Ground-state conditions on ⟨X⟩ for the transverse-field Ising ferromagnet on the bond-decorated trellis lattice, J = (−1, −1, −1), h = 3.5

Spins 1/2 with Pauli matrices X, Y, Z sit on the infinite trellis lattice with an extra site on every bond. Its 2D cell has seven sites (A1, A2, B1, B2, C1, C2, D), and B2(1,0) is B2 shifted by (1,0) cells. Each cell's ten bonds form three symmetry classes:
class 1, J₁ = −1: A1–B2, A1–B2(1,0), A2–B1, A2–B1(−1,0) (making chains)
class 2, J₂ = −1: A1–C1, A1–C2, A2–C1, A2–C2(−1,0) (making chains)
class 3, J₃ = −1: A1–D, A2–D(0,−1) (making three-site paths)
H = Σ J ZᵢZⱼ − h Σ Xᵢ counts each bond once, with h = 3.5. Bound x(A), the mean of ⟨X⟩ over the A sites, from both sides, for every periodic state that has the least energy per site, e.

Bounds and ranges are rounded outwards (lower ends down, upper ends up). Widths and percentages come from the printed numbers.

Let z₁, z₂, z₃ be the means of ⟨ZZ⟩ over each class and x(A), x(B), x(C), x(D) those of ⟨X⟩ over each letter's sites. Then e = −(4/7)z₁ − (4/7)z₂ − (2/7)z₃ − x(A) − x(B) − x(C) − 0.5 x(D). A ground state is stationary, ⟨[H, O]⟩ = 0 for any local O. It is also stable, ⟨P†[H, P]⟩ ≥ 0, as no local operator P can lower its energy (Bratteli–Kishimoto–Robinson). Both conditions are linear in the state, so they survive averaging over symmetries.

Call A1 site 0 and its neighbours B2, B2(1,0), C1, C2, D sites 1 to 5. Then
  [H, Z₀]/2i = 3.5 Y₀
  [H, Y₀]/2i = −3.5 Z₀ + X₀Z₁ + X₀Z₂ + X₀Z₃ + X₀Z₄ + X₀Z₅
For P = aZ₀ + ibY₀, stability reads a²(3.5 x(A)) + 2ab(3.5) + b²(3.5 x(A) + 2z₁ + 2z₂ + z₃) ≥ 0 for all real a and b. So x(A) > 0 and, since |⟨ZZ⟩| ≤ 1, the determinant gives 3.5 x(A)² + 5x(A) ≥ 3.5. That alone proves x(A) ≥ 0.514.
Stationarity of Y₀Z₁, with equivalent strings merged, is
  x(A) + 3.5 ⟨Y₀Y₁⟩ − 3.5 z₁ + ⟨X₀Z₁Z₂⟩ + ⟨X₀Z₁Z₃⟩ + ⟨X₀Z₁Z₄⟩ + ⟨X₀Z₁Z₅⟩ = 0.

Any state bounds e from above. These repeat a unit along the given cell vectors, perhaps with commuting or disjoint gates on top, so that interval arithmetic can evaluate them on the infinite lattice.
optimized unit | repeated by | e ≤
seven unentangled spins | (1,0) (0,1) | −3.5 + 10⁻⁶
seven spins with 10 commuting gates exp(−iθSᶻSᶻ), one a bond, in local axes | (1,0) (0,1) | −3.6007
one 16-site and one 12-site cluster | (3,−1) (1,1) | −3.5776
one 16-site and one 12-site cluster joined by six 4-site and one 3-site gate | (3,−1) (1,1) | −3.6029

The matrix ⟨P†Q⟩ over any list of operators is positive semidefinite in every state. A ground state averaged over symmetries keeps its energy, so entries can be equated under translations and 4 point operations, and many vanish or coincide by spin symmetries and time reversal. Optimizing over the remaining entries, or moments, is a semidefinite program, whose dual certificate is verified in interval arithmetic. Lists are centred on A1, B1, C1 and D, with 1 included, and reach is the sum of an operator's sites' distances from the centre, in bonds. This positivity uses X, Y, Z to reach 2 (33+33+33+33); H's own bond strings to reach 1 (5+2+2+2); other Pauli strings on bonds to reach 1 (40+16+16+16); products of spins two steps apart to reach 2 (135+81+81+81). Stability uses X, Y, Z to reach 1 (18+9+9+9); bond strings to reach 1 (45+18+18+18). The equations come from those short products O of two listed operators whose commutator needs no new moment. Each row minimizes and maximizes x(A), and also e where no trial energy is assumed.
row | constraints | moments | equations | x(A) | width, of the possible 2 | e | seconds for x(A)
1 | positivity, and e at most the unentangled state's | 1365 | 0 | 0.731 to 1.000 | 13% | ≥ −3.6066 | 5
2 | positivity, and e at most the best trial state's | 1365 | 0 | 0.917 to 0.963 | 2.3% | ≥ −3.6066 | 6
3 | positivity and stationarity, with no trial state | 1365 | 70 | −0.990 to 0.990 | 99% | −3.6065 to 3.6065 | 4
4 | row 3, and stability for P on one site | 1365 | 70 | 0.849 to 0.952 | 5.2% | −3.6065 to −3.5051 | 5
5 | row 3, and stability for sums of one-site operators | 1365 | 70 | 0.919 to 0.951 | 1.6% | −3.6065 to −3.5868 | 5
6 | row 5, with bond strings in those sums | 1365 | 70 | 0.941 to 0.950 | 0.45% | −3.6065 to −3.6025 | 7
7 | row 6 without stationarity | 1365 | 0 | 0.938 to 0.951 | 0.65% | −3.6066 to −3.6025 | 7
8 | row 6, and e at most the best trial state's | 1365 | 70 | 0.941 to 0.950 | 0.45% | ≥ −3.6065 | 6
9 | row 8 with longer lists | 2370 | 256 | 0.944 to 0.948 | 0.20% | ≥ −3.6051 | 45

Row 9 takes H's own bond strings to reach 3 (10+10+10+10); three-spin products to reach 2 (270+27+27+27) for positivity and X, Y, Z to reach 2 (33+33+33+33) for stability. The trial energy alone (row 2) leaves a window of 0.046, stability and stationarity alone (row 6) leave 0.009, and together (row 8) they leave 0.009. With no wavefunction at all, the conditions prove e ≤ −3.6025, which beats the unentangled state but not the best one.

The rows' certificates aren't printed. Row 9 gives the best lower bound on e, and a trial state the best upper one. So −3.6051 ≤ e ≤ −3.6029, which is 0.1029 to 0.1051 below the unentangled state's −3.5. Quantum Monte Carlo on 896 sites at temperature 1/10 gives an uncertified −3.6055 ± 0.0009, which is 0.0004 below the lower bound, but within its error of it.
The result is 0.944 ≤ x(A) ≤ 0.948, from row 9. The unentangled state has 1.000, which is ruled out, and the best trial state has 0.949, which is ruled out. Row 8 also bounds other symmetry-averaged means:
mean | proved range
z₁ | 0.143 to 0.160
z₂ | 0.144 to 0.159
z₃ | 0.140 to 0.161
ZZ on A1–A2 (2 steps apart) | 0.014 to 0.069
ZZ on A1–A1(1,0) (2 steps apart) | 0.008 to 0.073
ZZ on A1–B1 (3 steps apart) | 0.005 to 0.034

At other fields, row 6 needs no trial state to give:
h | x(A) | e | width of e's range, relative to its lower end
0.5 | 0.103 to 0.526 | −1.4801 to −0.8487 | 43%
1.5 | 0.399 to 0.789 | −1.8817 to −1.7108 | 9.1%
2.5 | 0.827 to 0.906 | −2.6613 to −2.6402 | 0.79%
4.5 | 0.967 to 0.970 | −4.5811 to −4.5797 | 0.031%
5.5 | 0.978 to 0.980 | −5.5658 to −5.5652 | 0.011%
7.5 | 0.988 to 0.989 | −7.5480 to −7.5477 | 0.0040%